Ising model on the spinel cation lattice, with J₁, J₂, J₄, J₅, J₅′ and J₆

The infinite spinel cation lattice has sites (1,1,−3), (3,−1,−1) of type A and (0,0,0), (2,2,0), (2,0,2), (0,2,2) of type B, repeated with periods (4,4,0), (4,0,4) and (0,4,4), with metric R² = x² + y² + z². Each site has a spin σ = ±1, and H = Σ J σᵢσⱼ, counting each pair once, with couplings labelled by symmetry class.

class | R² | example | pairs per site
1 | 8 | (0,0,0) to (2,2,0), B–B | 2
2 | 11 | (−3,1,1) to (0,0,0), A–B | 4
4 | 24 | (0,0,0) to (4,−2,2), B–B | 4
5 | 27 | (5,1,1) to (0,0,0), A–B | 4
5′ | 27 | (3,3,3) to (0,0,0), A–B, Δz = ±3 | 4/3
6 | 32 | (1,−3,1) to (−3,1,1), A–A | 2

Bound the ground-state energy per site, E₀, for (J₁, J₂, J₄, J₅, J₅′, J₆) = (20, 4, −4, 3, 3, 7) and (4, −2, −1, −1, 2, 1).

With spatial averages C = ⟨σᵢσⱼ⟩, the energy per site is E = 2J₁C₁ + 4J₂C₂ + 4J₄C₄ + 4J₅C₅ + (4/3)J₅′C₅′ + 2J₆C₆. An inequality that holds in every state of a small cluster can be averaged over all the cluster's symmetry images. That makes it a linear constraint on these moments in any configuration, periodic or not. Below, a, b, c, … are the values on a cluster's sites, in order, and brackets give the classes of their pairs. Each step adds a constraint that the last optimum violates, and minimizes E again. The steps were picked from a wider search, with the final certificate known.

For (20, 4, −4, 3, 3, 7), E = 40C₁ + 16C₂ − 16C₄ + 12C₅ + 4C₅′ + 14C₆. Term by term, E ≥ −102 at the moments (C₁, C₂, C₄, C₅, C₅′, C₆) = (−1, −1, 1, −1, −1, −1).
On the triangle a (0,0,0), b (2,2,0), c (4,−2,2) [ab in class 1; ac, bc in 4], ⟨(a+b−c)²⟩ = 3 + 2C₁ − 4C₄ ≥ 1, as the sum is odd, so L₁ = 1 + C₁ − 2C₄ ≥ 0. It was −2 at the last optimum; now linear programming gives E ≥ −86 at (−1, −1, 0, −1, −1, −1).
On the equilateral triangle a (1,1,−3), b (1,−3,1), c (−3,1,1) [all pairs in class 6], (a+b+c)² ≥ 1 gives L₂ = 1 + 3C₆ ≥ 0. It was −2; now E ≥ −230/3 at (−1, −1, 0, −1, −1, −1/3).
On a (0,0,0), b (2,2,0), c (−3,1,1), d (2,0,2), e (0,2,2) [ab, ad, ae, bd, be, de in 1; ac, ce in 2; bc, cd in 5], ⟨(a+b+c+d+e)²⟩ = 5 + 12C₁ + 4C₂ + 4C₅ ≥ 1, so L₃ = 1 + 3C₁ + C₂ + C₅ ≥ 0. It was −4; now E ≥ −34 at (1/3, −1, 2/3, −1, −1, −1/3).
On a (3,−1,−1), b (−1,3,−1), c (0,0,0), d (2,2,0), e (2,0,2), f (−1,−1,3), g (3,3,3) [cd, ce, de in 1; ac, ad, ae, bc, bd, cf, dg, ef, eg in 2; be, cg, df in 5′; ab, af, ag, bf, bg, fg in 6], ⟨(a+b+c+d+e+f+g)²⟩ = 7 + 6C₁ + 18C₂ + 6C₅′ + 12C₆ ≥ 1, so L₄ = 1 + C₁ + 3C₂ + C₅′ + 2C₆ ≥ 0. It was −10/3; now E ≥ −82/3 at (−1/12, 1/4, 11/24, −1, −1, −1/3).
On a (0,0,0), b (5,1,1), c (1,5,1), d (3,3,3), e (1,1,5) [bd, cd, de in a further class 3, with R² = 12; ab, ac, ae in 5; ad in 5′; bc, be, ce in 6], ⟨(a+b+c+d+e)²⟩ = 5 + 6C₅ + 2C₅′ + 6C₆ + 6C₃ ≥ 1, so 2 + 3C₅ + C₅′ + 3C₆ + 3C₃ ≥ 0. On the centred tetrahedron a (5,−3,−3), b (1,1,−3), c (3,−1,−1), d (1,−3,1), e (5,1,1) [ac, bc, cd, ce in 3; ab, ad, ae, bd, be, de in 6], ⟨(a+b−c+d+e)²⟩ = 5 + 12C₆ − 8C₃ ≥ 1, so 1 + 3C₆ − 2C₃ ≥ 0. Adding these two with weights 2 and 3 cancels C₃ and leaves L₅ = 7 + 6C₅ + 2C₅′ + 15C₆ ≥ 0. It was −6; now E ≥ −76/3 at (−11/24, 3/8, 13/48, 0, −1, −1/3).
On a (3,−1,−1), b (0,0,0), c (2,2,0), d (2,0,2), e (0,2,2) [bc, bd, be, cd, ce, de in 1; ab, ac, ad in 2; ae in 5′], ⟨(a+b+c+d+e)²⟩ = 5 + 12C₁ + 6C₂ + 2C₅′ ≥ 1, so L₆ = 2 + 6C₁ + 3C₂ + C₅′ ≥ 0. It was −5/8; now E ≥ −74/3 at (−1/3, 1/6, 1/3, −1/6, −1/2, −1/3).
The certificate is E + 74/3 = 8L₁ + (4/15)L₂ + 8L₃ + (8/5)L₄ + (2/3)L₅ + (16/15)L₆, in which no term is negative. From above, a search of periodic cells suggests σ = −1 only at (1,1,−3), (0,−2,−2), (3,−1,−1), (−1,3,−1), (0,0,0), (2,2,0), (1,5,1), (4,−2,2), (−2,4,2), (2,−2,4), (0,4,4), (−2,0,6), with periods (8,0,0), (0,8,0), (4,4,8) (24-site cell). Per cell 32 of 48, 40 of 96, 32 of 96, 56 of 96, 24 of 32 and 32 of 48 pairs are antiparallel, which matches the optimum, so E₀ = −74/3.
Relative to the ordering energy (a uniformly random configuration’s energy minus this one’s), 74/3, the gap went 314%, 249%, 211%, 38%, 11%, 2.7%, 0, and dropping one constraint reopens it to 43% (L₁), 1.5% (L₂), 41% (L₃), 15% (L₄), 11% (L₅) or 2.7% (L₆). For general couplings the multipliers are −2J₄ on L₁, (4J₁ + 5J₂ + 4J₄ − 29J₅ − 21J₅′ + 10J₆)/15 on L₂, 2J₂ + 2J₅ − 2J₅′ on L₃, (10J₂ + 2J₅ − 2J₁ − 2J₄ − 2J₅′)/5 on L₄, (J₅ + J₅′ − J₂)/3 on L₅ and (6J₁ − 20J₂ + 6J₄ − 16J₅ + 16J₅′)/15 on L₆. Varying J₂ alone, the proof holds for 16/5 ≤ J₂ ≤ 24/5.

For (4, −2, −1, −1, 2, 1), E = 8C₁ − 8C₂ − 4C₄ − 4C₅ + (8/3)C₅′ + 2C₆. With L₁ to L₆, E ≥ −64/3 at (−2/3, 1, 1/6, 1, −1, −1/3).
On a (1,1,−3), b (0,−2,−2), c (−2,0,−2), d (−2,−2,0), e (2,2,0), f (1,−3,1), g (−3,1,1), k (2,0,2), l (0,2,2), add these lines, whose means follow the arrows:
  2(bc + bd + cd) + ek + el + kl → 9C₁
  2(ae + fk + gl) − 2(ab + ac + bf + cg + df + dg) → −6C₂
  −3(be + bk + ce + cl + dk + dl) → −18C₄
  −(ak + al + ef + eg + fl + gk) → −6C₅
  4(ad + bg + cf) → 12C₅′
  −3(af + ag + fg) → −9C₆
Over 2⁹ states the least sum is −18, so L₇ = 6 + 3C₁ − 2C₂ − 6C₄ − 2C₅ + 4C₅′ − 3C₆ ≥ 0. It was −4; now E ≥ −59/3 at (−5/6, 1, 1/12, 1, 0, −1/3).
On a (1,1,−3), b (−2,0,−2), c (2,4,−2), d (3,−1,−1), e (−2,−2,0), f (0,0,0), g (2,2,0), k (4,4,0), l (1,−3,1), m (5,1,1), o (2,0,2), p (0,2,2), r (2,−2,4), s (4,0,4), add:
  2(be + ck + fp + gp + op + rs) → 12C₁
  −2(bg + cf + eo + fr + gs + ko) − 3(bp + cp + ep + kp + pr + ps) → −30C₄
  −(bd + cd + de + dk + dr + ds) − 2(ao + ap + fm + gl + lp + mp) → −18C₅
  2(ae + ak + bl + cm + dp + ls + mr) → 14C₅′
Over 2¹⁴ states the least sum is −22, so L₈ = 11 + 6C₁ − 15C₄ − 9C₅ + 7C₅′ ≥ 0. It was −17/4; now E ≥ −542/29 at (−27/29, 1, 1/29, 1, 17/29, −1/3).
On a (2,−2,−4), b (4,0,−4), c (5,−3,−3), d (1,1,−3), e (2,−4,−2), f (0,−2,−2), g (6,0,−2), k (4,2,−2), l (3,−1,−1), m (4,−4,0), o (6,−2,0), p (0,0,0), r (2,2,0), s (1,−3,1), t (5,1,1), u (4,−2,2), v (2,0,2), add:
  2(ae + af + bg + bk + ef + gk + mo + mu + ou + pr + pv + rv) → 24C₁
  −(ac + ad + al + bc + bd + bl + ce + cg + cm + co + df + dk + dp + dr + el + es + fl + fs + gl + gt + kl + kt + lm + lo + lp + lr + lu + lv + ms + ot + ps + rt + su + sv + tu + tv) → −36C₂
  −(as + bt + cf + ck + cu + de + dg + dv + mt + os + pt + rs) → −12C₅
  3(cd + cs + ct + ds + dt + st) → 18C₆
Over 2¹⁷ states the least sum is −18, so L₉ = 3 + 4C₁ − 6C₂ − 2C₅ + 3C₆ ≥ 0. It was −282/29; now E ≥ −1321/165 at (−32/55, 63/220, 23/110, 43/44, 139/220, 1).
On a (2,−2,−4), b (4,0,−4), c (5,−3,−3), d (1,1,−3), e (2,−4,−2), f (0,−2,−2), g (6,0,−2), k (4,2,−2), l (3,−1,−1), m (4,−4,0), o (6,−2,0), p (0,0,0), r (2,2,0), s (1,−3,1), t (5,1,1), u (4,−2,2), v (2,0,2), w (0,2,2), add:
  6(pr + pv + rv) + 5(pw + rw + vw) + 2(ae + af + bg + bk + ef + gk + mo + mu + ou) → 51C₁
  2(lp + lr + lv) − (ac + ad + al + bc + bd + bl + ce + cg + cm + co + df + dk + el + es + fl + fs + gl + gt + kl + kt + lm + lo + lu + ms + ot + su + tu) − 3(dp + dr + ps + rt + sv + tv) → −39C₂
  −(as + bt + cf + ck + cu + de + dg + mt + os) − 2(dw + sw + tw) − 3(dv + pt + rs) → −24C₅
  3lw → 3C₅′
  3(cd + cs + ct + ds + dt + st) → 18C₆
Over 2¹⁸ states the least sum is −27, so L₁₀ = 9 + 17C₁ − 13C₂ − 8C₅ + C₅′ + 6C₆ ≥ 0. It was −29/5; now E ≥ −691/88 at (−7/22, 95/352, 15/44, −91/352, −317/352, −5/24).
On the sites of L₁₀, add:
  5(pr + pv + rv) + 4(ae + bg + mo + pw + rw + vw) + 3(af + bk + ef + gk + mu + ou) − (fp + kr + uv) → 54C₁
  3(lp + lr + lv) − (ad + bd + df + dk + es + fl + fs + gt + kl + kt + lu + ms + ot + su + tu) − 2(ac + al + bc + bl + ce + cg + cm + co + dp + dr + el + gl + lm + lo + ps + rt + sv + tv) → −42C₂
  −(ap + br + ep + fr + fv + gr + kp + kv + mv + ov + pu + ru) → −12C₄
  2(dw + sw + tw) − (as + bt + de + dg + mt + os) − 2(cf + ck + cu + dv + pt + rs) → −12C₅
  6lw → 6C₅′
  6(cd + cs + ct + ds + dt + st) → 36C₆
Over 2¹⁸ states the least sum is −42, so L₁₁ = 7 + 9C₁ − 7C₂ − 2C₄ − 2C₅ + C₅′ + 6C₆ ≥ 0. It was −3/44; now E ≥ −400/51 at (−16/51, 14/51, 35/102, −25/102, −15/17, −10/51).
The certificate is E + 400/51 = (2/153)L₁ + (29/51)L₇ + (1/51)L₈ + (37/51)L₉ + (37/306)L₁₀ + (41/306)L₁₁. Take σ = +1 only at (2,2,−8), (0,2,−6), (4,0,−4), (1,1,−3), (0,−2,−2), (2,4,−2), (3,−1,−1), (−1,3,−1), (6,−2,0), (0,0,0), (2,2,0), (1,5,1), (4,−2,2), (−2,4,2), (2,−2,4), (−4,0,4), (0,−2,6), (−4,2,6), (3,−1,7), (2,2,8), (5,1,9), (1,5,9), (2,0,10), (3,3,11), with periods (0,8,0), (8,4,4), (−4,4,16) (54-site cell). Per cell 68 of 108, 80 of 216, 80 of 216, 128 of 216, 64 of 72 and 68 of 108 pairs are antiparallel, and the moments are (−7/27, 7/27, 7/27, −5/27, −7/9, −7/27), so −400/51 ≤ E₀ ≤ −190/27. The gap, (2/153)·(2/9) + (29/51)·(32/27) + (1/51)·(16/9) + (37/306)·(10/27) + (41/306)·(10/27) = 370/459, comes from L₁ = 2/9, L₇ = 32/27, L₈ = 16/9, L₁₀ = 10/27 and L₁₁ = 10/27. The search did not close it.
Relative to the ordering energy, 190/27, the gap went 203%, 179%, 166%, 14%, 12%, 11%, and dropping one constraint widens it to 48% (L₇), 12% (L₈), 36% (L₉), 14% (L₁₀) or 12% (L₁₁). Dropping another loses only 0.035% (L₁) of that energy. The simpler choice of σ = +1 only at (0,2,−6), (1,1,−3), (3,−1,−1), (6,−2,0), (0,0,0), (2,0,2), (−1,−1,3), (−2,2,4), (0,4,4), (1,1,5), (0,−2,6), (−2,0,6), with periods (0,8,0), (8,4,4), (−4,4,8) (30-site cell) has moments (−1/5, 1/3, 1/3, −1/5, −3/5, −1/5), so the certificate's nonzero terms are L₁ = 2/15, L₇ = 4/3, L₈ = 12/5, L₁₀ = 16/15 and L₁₁ = 4/5, and it lies (2/153)·(2/15) + (29/51)·(4/3) + (1/51)·(12/5) + (37/306)·(16/15) + (41/306)·(4/5) = 266/255 above the lower bound.

The searches whose results were kept took 3 s.